A band-filling lower bound for the attractive Hubbard model on the star lattice at n = 1

Spin-½ electrons move on an infinite two-dimensional lattice with sites A, B, C, D, E and F in each cell. Each cell's bonds, with the far end's cell offset in brackets, are of two types:
  α (in triangles): A–B, A–C, B–C, D–E, D–F, E–F
  β (between triangles): A–D, E–B(1,0), F–C(0,1)
Each site has three bonds.

  H = −Σ_bonds t T_ij + Σ_sites U d_i,

with T_ij = Σ_σ (c†_iσ c_jσ + h.c.), n_i = n_i↑ + n_i↓ and d_i = n_i↑ n_i↓. Here t = 1 and U = −2. There is n = 1 electron per site, and e is the ground-state energy per site. How well does Pauli's principle for the Hubbard operators bound e?

Bounds are rounded outwards (lower ones down, upper ones up). Gaps and percentages come from the printed numbers.

All sites are equivalent, so a ground state averaged over lattice symmetries and spin rotations has ⟨n_iσ⟩ = 1/2. Split c_σ into ξ_σ = c_σ(1 − n_−σ) and η_σ = c_σ n_−σ. Their mean anticommutators are 1/2 and 1/2, with no cross term. On a site Σ_σ η†η = 2d and ξ†η = 0, so for any μ and λ, H − μN is a quadratic form in (ξ, η). Each level ε of the hopping matrix gives it the block [[ε − μ, ε − λ], [ε − λ, ε − μ − 1]]. Since 0 ≤ A†A ≤ {A, A†} for any sum A of these operators, the matching block of occupations lies between 0 and diag(1/2, 1/2). Its least energy f is the sum of the negative eigenvalues of that diagonal matrix times the form's block. They solve E² − τE + D = 0, with τ the product's trace and D its determinant. With both spins,
  e ≥ μ + 2 avg f(ε),
where avg is the mean over the levels.

At wave vector k the levels solve ε⁶ − 9ε⁴ + 4ε³ + (18 − 2 cos k₁ − 2 cos k₂ − 2 cos(k₁ − k₂))ε² − (12 − 4 cos k₁ − 4 cos k₂ − 4 cos(k₁ − k₂))ε = 0. Let w sum the products of t over the walks of j steps from A to each site. By j:
    1: 1 on B, C, D. Σw² = 3.
    2: 3 on A; 1 on E(−1,0), F(0,−1), B, C, E, F. Σw² = 15.
    3: 5 on B, C, D; 2 on A; 1 on D(−1,0), E(−1,0), F(−1,0), D(0,−1), E(0,−1), F(0,−1), E, F, C(0,1), B(1,0). Σw² = 89.
    4: 15 on A; 8 on B, C; 7 on E(−1,0), F(0,−1), E, F; 4 on D; 2 on D(−1,0), F(−1,0), D(0,−1), E(0,−1); 1 on A(−1,0), C(−1,1), A(0,−1), A(0,1), B(0,1), C(0,1), B(1,−1), A(1,0), B(1,0), C(1,0). Σw² = 591.
    5: 30 on B, C; 29 on D; 20 on A; 12 on 4 sites; 10 on 4 sites; 9 on C(0,1), B(1,0); 2 on 8 sites; 1 on 12 sites. Σw² = 4223.
    6: 89 on A; 62 on B, C; 50 on 4 sites; 44 on D; 24 on 4 sites; 16 on C(0,1), B(1,0); 12 on 8 sites; 3 on 8 sites; 2 on 6 sites; 1 on 12 sites. Σw² = 31621.
The moment M_j = avg ε^j is (−1)^j w at the start, and M_2j = Σw². These and longer walks give M_1 = 0, M_2 = 3, M_3 = −2, M_4 = 15, M_5 = −20, M_6 = 89, M_7 = −168 and M_8 = 591.

A site's |t| add up to 3, so x = ε/3 lies in [−1, 1], and any polynomial p(x) ≤ f there gives a bound. It suffices that p ≤ 0, p ≤ τ and p² − τp + D ≥ 0, which exact root isolation confirms. The mean of x^j is M_j/3^j.
  μ = −0.5, λ = 0: τ = ε, D = −0.0625, p = −1.247x² + 1.5x − 0.486, and −0.5 + 2(−0.486 − 1.247 × 1/3) gives e ≥ −2.3034.
  μ = −0.3, λ = 0.2: τ = ε − 0.2, D = −0.0625, p = 0.681x⁴ − 0.135x³ − 1.816x² + 1.733x − 0.487, and −0.3 + 2(−0.487 − 1.816 × 1/3 − 0.135 × (−2/27) + 0.681 × 5/27) gives e ≥ −2.2125.
  μ = −0.3, λ = 0.3: τ = ε − 0.2, D = 0.05ε − 0.075, p = −1.187x⁶ + 0.409x⁵ + 2.385x⁴ − 0.748x³ − 2.464x² + 1.986x − 0.429, and −0.3 + 2(−0.429 − 2.464 × 1/3 − 0.748 × (−2/27) + 2.385 × 5/27 + 0.409 × (−20/243) − 1.187 × 89/729) gives e ≥ −2.1637.
For the last, with each entry rounded from its exact value:
ε | τ | D | roots | f | p
−3 | −3.200 | −0.225 | −3.269, 0.069 | −3.269 | −3.342
−2.25 | −2.450 | −0.188 | −2.524, 0.074 | −2.524 | −2.543
−1.5 | −1.700 | −0.150 | −1.784, 0.084 | −1.784 | −1.827
−0.75 | −0.950 | −0.113 | −1.056, 0.106 | −1.056 | −1.059
0 | −0.200 | −0.075 | −0.392, 0.192 | −0.392 | −0.429
0.75 | 0.550 | −0.038 | −0.061, 0.611 | −0.061 | −0.089
1.5 | 1.300 | 0 | 0, 1.300 | 0 | −0.002
2.25 | 2.050 | 0.038 | 0.018, 2.032 | 0 | −0.001
3 | 2.800 | 0.075 | 0.027, 2.773 | 0 | −0.048

Upper bounds come from trial states. Uncorrelated sites, filled at random so as to minimize just the on-site terms, have energy −1. A BCS state (on-site pair amplitudes up to 0.18) gives e ≤ −1.9976. Separate strips holding 17/18 of the bonds, in matrix-product states of bond dimension 120, give e ≤ −1.9839. A gap is the distance from a lower bound to −1.9976, relative to the energy −1 + 1.9976 = 0.9976 gained over the uncorrelated sites.

Higher degrees use longer walks:
highest degree allowed | μ | λ | lower bound | gap | seconds
2 | −0.5 | 0 | −2.3034 | 31% | 0.2
4 | −0.3 | 0.2 | −2.2125 | 22% | 0.2
6 | −0.3 | 0.3 | −2.1637 | 17% | 0.2
8 | −0.13 | 0.37 | −2.1278 | 13% | 0.3
12 | −0.2 | 0.3 | −2.1196 | 12% | 0.4
16 | −0.22 | 0.3 | −2.1187 | 12% | 0.5
24 | −0.2 | 0.3 | −2.1185 | 12% | 1

Bounding the two parts of H separately gives −1.4851 for the free band (at degree 24) and −1 for the on-site term, or −2.4851 together, a gap of 49%. The table's last row closes 75% of that. With λ = μ, so that no multiple of ξ†η = 0 is added to H − μ Σ c†c, degree 24 gives −2.2892 in place of −2.1185.

Anderson's bound instead spreads one cell of H − μN over equivalent terms of an operator h on the sites A00 B00 C00 D00 E00 F00, numbered from 1, and takes its lowest level over all particle numbers. Sites are named by position, so B10 is site B of cell (1,0). The best weights, at μ = −0.6, round to
  h = −5.12(T_12 + T_13 + T_45 + T_46)/4 − 0.88(T_23 + T_56)/2 − 3 T_14 − 12(d_1 + d_4)/2 + 5.37(n_1 + n_4)/2 − 1.77(n_2 + n_3 + n_5 + n_6)/4.
With 0, 1, 2, … electrons the lowest levels are about 0.00, −2.43, −6.16, −7.67, −9.246, −9.249, −9.251, −9.254, −9.256, −9.258, −9.261, −6.03, −4.80. The proved minimum gives e ≥ [−9.2610 − 0.6 × 6]/6 = −2.1435. A separate certificate, not shown, has less rounded coefficients, and its own minimum over all particle numbers gives −2.1419.
Below, n varies, and new upper bounds are from mean-field states.
n | separate parts | degree 24 | cluster | upper bound
1/4 | −0.9419 | −0.7734 | −0.8051 | −0.7276
1/2 | −1.7347 | −1.4332 | −1.4663 | −1.3602
3/4 | −2.2443 | −1.8855 | −1.9702 | −1.7862
1 | −2.4851 | −2.1185 | −2.1419 | −1.9976
The cluster never beats the degree-24 bound here.

Result: −2.1185 ≤ e ≤ −1.9976, a gap of 12%. The lower bound comes from band filling at degree 24, by a separate certificate that is not shown.